Entropy of ternary arrays with restricted plaquette sums

Each site of the infinite square lattice holds 0, 1 or 2, and every 2×2 block must sum to 1, 2 or 3. All such arrays have weight 1. Bound κ = lim Z^(1/N), where Z sums these weights on a rectangle of N sites with free boundaries. The entropy per site is ln κ.

Bounds are rounded outwards (lower ones down, upper ones up), and the gaps between them come from the printed numbers.

Let λₙ and μₙ be the growth factors of Z per row on an open strip and on a cylinder, with rows of n sites. Building Z column by column instead uses a matrix S that is symmetric, because the weights are mirror symmetric. Rayleigh's principle for S, with half of a strip as trial vector, gives κ^(n−m) ≥ λₙ/λₘ for odd m < n, and tr Sⁿ gives κⁿ ≤ μₙ for even n (Calkin–Wilf).

Each growth factor is the top eigenvalue of a transfer matrix T. Rows equivalent under spatial symmetry form one class, as do those joined by a slash, which continue alike. Entry (i, j) sums the weights of all rows of class j that can follow one of class i. Rows that are forbidden, or that nothing can follow, are left out.

Strip of 1, on 0, 1, 2: T = [1 1 1; 1 1 1; 1 1 1], so λ₁ = 3.
Strip of 2, on 00, 01, 02/11, 12: T = [0 2 3 2; 1 2 3 0; 1 2 0 0; 1 0 0 0] has the characteristic factor x⁴ − 2x³ − 13x² − 2x + 12, so λ₂ ≈ 4.7264. Closing it changes nothing, so μ₂ = λ₂.
Strip of 3, on 000, 001, 002, 010/101, 011/102, 012, 020/111/202, 021/112, 121/212: T = [0 0 0 2 4 2 3 4 2; 0 1 1 2 4 1 3 2 0; 0 1 1 2 2 1 0 0 0; 1 2 2 2 4 0 3 0 0; 1 2 1 2 2 0 0 0 0; 1 1 1 0 0 0 0 0 0; 1 2 0 2 0 0 0 0 0; 1 1 0 0 0 0 0 0 0; 1 0 0 0 0 0 0 0 0] maps (28, 30, 19, 36, 24, 8, 17, 6, 3) to (265, 288, 177, 345, 227, 77, 160, 58, 28), so 177/19 ≤ λ₃ ≤ 58/6. Numerically, λ₃ ≈ 9.5114.
Cylinder of 3, on 000, 001, 002, 011, 012, 111, 112: T = [0 0 0 3 6 1 3; 0 2 2 3 2 1 0; 0 2 0 1 0 0 0; 1 3 1 2 0 0 0; 1 1 0 0 0 0 0; 1 3 0 0 0 0 0; 1 0 0 0 0 0 0] maps (27, 34, 15, 31, 9, 19, 4) to (178, 228, 99, 206, 61, 129, 27), so 178/27 ≤ μ₃ ≤ 129/19. Numerically, μ₃ ≈ 6.6760.
Cylinder of 4, on 0000, 0001, 0002, 0011, 0012, 0101, 0102/0111, 0112, 0121, 0202/1111, 0212/1112, 1212: T = [0 0 0 0 0 2 8 8 4 3 8 2; 0 1 1 2 4 2 8 4 1 3 2 0; 0 1 1 2 2 2 2 0 1 0 0 0; 0 2 2 3 2 2 4 2 0 0 0 0; 0 2 1 1 1 0 0 0 0 0 0 0; 1 4 4 4 0 2 8 0 0 3 0 0; 1 4 1 2 0 2 2 0 0 0 0 0; 1 2 0 1 0 0 0 0 0 0 0 0; 1 1 1 0 0 0 0 0 0 0 0 0; 1 4 0 0 0 2 0 0 0 0 0 0; 1 1 0 0 0 0 0 0 0 0 0 0; 1 0 0 0 0 0 0 0 0 0 0 0] maps (107, 120, 61, 93, 28, 157, 87, 29, 19, 59, 15, 7) to (1629, 1831, 930, 1417, 422, 2390, 1322, 440, 288, 901, 227, 107), so 422/28 ≤ μ₄ ≤ 107/7. Numerically, μ₄ ≈ 15.224.

Each eigenvalue lies between a Rayleigh quotient and the largest ratio (Tv)ᵢ/vᵢ of a positive vector (Collatz–Wielandt), and what follows uses those enclosures unrounded, or the exact values. The table takes the best m, and gives the least gap so far in ln κ over the entropy, Δ ≈ 0.668 per site.
n | m | κ ≥ | κ ≤ | gap/Δ | time
2 | 1 | 1.5754 | 2.1741 | 48% | <0.01 s
3 | 1 | 1.7805 | – | 30% | <0.01 s
4 | 3 | 1.8977 | 1.9753 | 6.0% | <0.01 s
5 | 3 | 1.9369 | – | 2.9% | <0.01 s
6 | 3 | 1.9355 | 1.9546 | 1.4% | <0.01 s
7 | 5 | 1.9460 | – | 0.66% | <0.01 s
8 | 5 | 1.9453 | 1.9509 | 0.38% | 0.07 s
9 | 7 | 1.9485 | – | 0.18% | 0.08 s
10 | 7 | 1.9482 | 1.9501 | 0.12% | 0.7 s
11 | 9 | 1.94934 | – | 0.058% | 0.8 s
12 | 9 | 1.94924 | 1.94984 | 0.038% | 9 s

Parity matters here: λ₃/λ₂ = 2.012 exceeds κ and μ₃^(1/3) = 1.883 is below κ. The trial vector may also weight the states 0, 1, 2 along each side of the strip: (4, 3, 1) lifts √(λ₃/λ₁) from 1.7805 to 1.9267, and (4, 4, 1) lifts √(λ₅/λ₃) from 1.93699 to 1.94950.

Altogether 1.94950 ≤ κ ≤ 1.94984, so 0.66757 ≤ ln κ ≤ 0.66775. With activities exp(∓0.05) for state 2, μ₁₂ gives κ ≤ 1.94356 and κ ≤ 1.95635. By convexity, with κ ≥ 1.94950, its share ρ of the sites obeys 0.0610 ≤ ρ ≤ 0.0702.